A two-dimensional donor with Rashba and Dresselhaus couplings, in an in-plane Zeeman field

In effective atomic units, H = ½p² + 0.75σ_xp_y − 1.25σ_yp_x − ½σ_x − 1/r, with Pauli matrices σ. The Rashba and Dresselhaus constants are 1 and −0.25, with x along [110]. Enclose E, the second level with even parity under x → −x combined with σ_x, in the 2D continuum.

Bounds, including intermediate ones, are rounded outwards (lower ones down, upper ones up). Gaps and percentages come from the printed numbers.

Without the attraction, H₀ has the lowest band ½p² − √((0.75p_y − 0.5)² + (1.25p_x)²). At its minimum the spin makes an angle with the field whose cosine is 0.5, and the energy is E₀ = −1.25²/2 − 0.5²/2 = −0.90625. Below, a label (m, spin) stands for its normalized projection on the mirror sector, so that m = 0 with ↑ has the spinor (|↑⟩ + |↓⟩)/√2.

Giving 0.175p² to the attraction puts its second level in this sector, n = 3/2, at −(2/9)/0.35. Then the band of H₀ − 0.175p² starts at −1.25²/1.3 − 0.65·0.5²/2 ≥ −1.2832. Together, E ≥ −1.9182.

To prove E ≥ ε, show that H − ε has at most one negative eigenvalue. For a share t of the kinetic energy, write H − ε = [t(p² + λ²)/2 − 1/r] + W. The bracket is diagonal in the Sturmians, which are Coulomb functions with the common exponent λ and ⟨1/r⟩ = 1. Its entries are tλn − 1, with n = radial nodes + |m| + ½, so only the first few are negative. If W ≥ 0, then W ≥ WP(PWP)⁻¹PW for any projector P (Aronszajn), and with P on a few Sturmians that leaves a finite matrix.

Now P takes all Sturmians with n ≤ N. The upper bound is Rayleigh–Ritz's in the same shells, with its own λ, and both are checked in interval arithmetic.
N | functions | λ | t | lower | upper | gap/binding | seconds, given λ
3/2 | 4 | 1.8 | 0.29 | −1.66 | −0.72 | 2.3 | 0.009
5/2 | 9 | 1.5 | 0.26 | −1.47 | −1.21 | 0.63 | 0.009
9/2 | 25 | 1.5 | 0.215 | −1.337 | −1.307 | 0.072 | 0.01
13/2 | 49 | 1.5 | 0.209 | −1.3218 | −1.3192 | 0.0063 | 0.02
19/2 | 100 | 1.5 | 0.208 | −1.320514 | −1.320463 | 1.2e-4 | 0.03
27/2 | 196 | 1.5 | 0.2 | −1.32048970 | −1.32048938 | 7.7e-7 | 0.04
The binding energy obeys 0.41423938 ≤ E₀ − E ≤ 0.41423970, and relative gaps use its lower end. The earlier lower bound falls short of the best upper one by 144% (shared kinetic energy).

Keeping only the lowest angular momenta, at N = 19/2 and the same λ, with t searched afresh:
max abs(m) | its weight in ψ at N = 27/2 (uncertified) | lower | upper
0 | 0.0737 | −2.00 | −0.72
1 | 0.4459 | −1.65 | −1.17
2 | 0.3856 | −1.44 | −1.256
3 | 0.0533 | −1.347 | −1.301
4 | 0.0324 | −1.331 | −1.3133

The best Ritz function's moments (uncertified) are ⟨1/r⟩ ≈ 0.698, ⟨r⟩ ≈ 1.82, ⟨σ_xp_y⟩ ≈ −0.495, ⟨σ_yp_x⟩ ≈ 0.805 and ⟨σ_x⟩ ≈ 0.565.

Other levels, bounded the same way:
sector | level | lower | upper | level − E ≥ | ≤
odd mirror parity | 1 | −2.67406 | −2.67405 | −1.35358 | −1.35356
even mirror parity | 1 | −3.32863 | −3.32858 | −2.00815 | −2.00809

Varying the Zeeman field:
Zeeman field | E₀ | binding at least | at most
0 | −0.78125 | 0.37420 | 0.37421
0.25 | −0.8125 | 0.39382 | 0.39383
0.5 | −0.90625 | 0.41423 | 0.41424
1 | −41/32 | 0.39684 | 0.39686
2 | −73/32 | 0.30673 | 0.30674
So the binding energy isn't monotonic in it.